Certified correlations of the spin-½ Heisenberg period-three chain

Each cell n ∈ ℤ has spins aₙ, bₙ and cₙ of length ½ (ħ = 1), and

H = Σₙ [aₙ·bₙ − bₙ·cₙ + 0.5 cₙ·aₙ₊₁].

Bound the mean of O = bₙ·cₙ, averaged over n, in every ground state, and then other correlations.

Bounds, including those on probabilities, are rounded outwards (lower ones down, upper ones up). Widths and probabilities come from the printed bounds.

The spectrum of O runs from −0.75 to 0.25. A matrix-product state of bond dimension χ = 32 has energy at most U = −0.954675 per cell. A ground state of H is a trial state for H + tΣₙO, so if that operator's energy is at least L(t), then t⟨O⟩ ≥ L(t) − U.

For t = 0.5, that operator is the sum of the translates of

K = a₂·b₂ − 0.5 b₂·c₂ + 0.5 c₁·a₂.

For total spin 1, with c₁ + a₂ and c₁ + a₂ + b₂ of lengths (0, ½), (1, ½) or (1, 3/2), the matrix is [[−1/2, √3/4, 0], [√3/4, −1/3, −√2/6], [0, −√2/6, 7/12]]. The sectors of K begin at −0.75 for total spin 0, −0.8735 for 1 and 0.25 for 2. The lowest is a root of 64λ³ + 16λ² − 36λ − 1. So ⟨O⟩ ≥ (−0.874 + 0.954675)/0.5 ≥ 0.161.

For t = −1, take

K = a₂·b₂ − 2 b₂·c₂ + 0.5 c₁·a₂.

For total spin 1, with c₁ + a₂ and c₁ + a₂ + b₂ of lengths (0, ½), (1, ½) or (1, 3/2), the matrix is [[−7/8, √3/4, 0], [√3/4, −5/24, −2√2/3], [0, −2√2/3, 29/24]]. The sectors of K begin at (1 − 2√19)/8 ≈ −0.965 for total spin 0, −1.185 for 1 and −0.125 for 2. The lowest is a root of 512λ³ − 64λ² − 1128λ − 395. So ⟨O⟩ ≤ (−1.185 + 0.954675)/(−1) ≤ 0.231.

Averaged over translations, any state's density matrix on the consecutive sites b₁, c₁, a₂, b₂, c₂, a₃, b₃, c₃, a₄, b₄, c₄ (written b₁…c₄) has equal marginals on its first and last eight spins. Minimizing the energy over all such matrices, at round values of t picked with hindsight from the optimization below, gives:

t | L(t) | ⟨O⟩
−0.1 | −0.97396 | ≤ 0.1929
−0.05 | −0.96428 | ≤ 0.1921
−0.02 | −0.958524 | ≤ 0.1925
0.02 | −0.950930 | ≥ 0.1872
0.05 | −0.94529 | ≥ 0.1877
0.1 | −0.93600 | ≥ 0.1867

With t optimized for each side (in places only coarsely), and shown rounded, the interval closes as follows. Each row rests on separate certificates, which are not printed. Widths are fractions of the operator's spectral range.

best cluster tried of each length, by L(0) | L(0) | best t found (lower, upper) | ⟨O⟩ | width | time
c₁…c₂ | −0.967 | 0.55, −1.1 | 0.162 to 0.231 | 6.9% | 0.2 s
b₁…c₂ | −0.967 | 0.53, −1.3 | 0.162 to 0.229 | 6.7% | 0.03 s
a₁…c₂ | −0.9584 | 0.32, −0.45 | 0.172 to 0.212 | 4.0% | 0.05 s
b₁…b₃ | −0.9563 | 0.22, −0.27 | 0.178 to 0.204 | 2.6% | 0.06 s
c₁…a₄ | −0.95520 | 0.13, −0.15 | 0.183 to 0.198 | 1.5% | 0.1 s
a₁…c₃ | −0.95497 | 0.10, −0.11 | 0.184 to 0.196 | 1.2% | 0.2 s
c₁…c₄ | −0.954727 | 0.043, −0.045 | 0.1875 to 0.1922 | 0.47% | 0.8 s
b₁…c₄ | −0.954717 | 0.039, −0.040 | 0.1877 to 0.1920 | 0.43% | 4 s

Without any U, b₁…c₄ allows −0.75 to 0.25; with U = −0.62499 (χ = 1), −0.183 to 0.25; with U = −0.9488 (χ = 2), 0.162 to 0.213.

The same method bounds other means. The last two columns, from the density matrix that gives L(0) and from the trial state, are uncertified.

operator | spectral range | proved on b₁…c₄ | width | at L(0) | trial state
aₙ·bₙ | 1 | −0.6185 to −0.6106 | 0.79% | −0.6146 | −0.6147
bₙ·cₙ | 1 | 0.1877 to 0.1920 | 0.43% | 0.1899 | 0.1898
cₙ·aₙ₊₁ | 1 | −0.307 to −0.294 | 1.3% | −0.301 | −0.300
aₙ·cₙ | 1 | −0.2311 to −0.2214 | 0.97% | −0.2263 | −0.2261
bₙ·aₙ₊₁ | 1 | −0.1135 to −0.1039 | 0.96% | −0.1086 | −0.1082
cₙ·bₙ₊₁ | 1 | 0.2076 to 0.2123 | 0.47% | 0.2100 | 0.2098
aₙ·aₙ₊₁ | 1 | 0.0836 to 0.0913 | 0.77% | 0.0875 | 0.0869
bₙ·bₙ₊₁ | 1 | 0.0991 to 0.1070 | 0.79% | 0.1031 | 0.1026
cₙ·cₙ₊₁ | 1 | 0.2191 to 0.2230 | 0.39% | 0.2211 | 0.2206

These averages over n have consequences. The spins aₙ and bₙ are entangled for at least some n, as −0.6106 < −0.25, the limit for separable states, and form a singlet with mean probability 86.0 to 86.9%. The spins cₙ and aₙ₊₁ are entangled for at least some n, as −0.294 < −0.25, and form a singlet with mean probability 54.4 to 55.7%.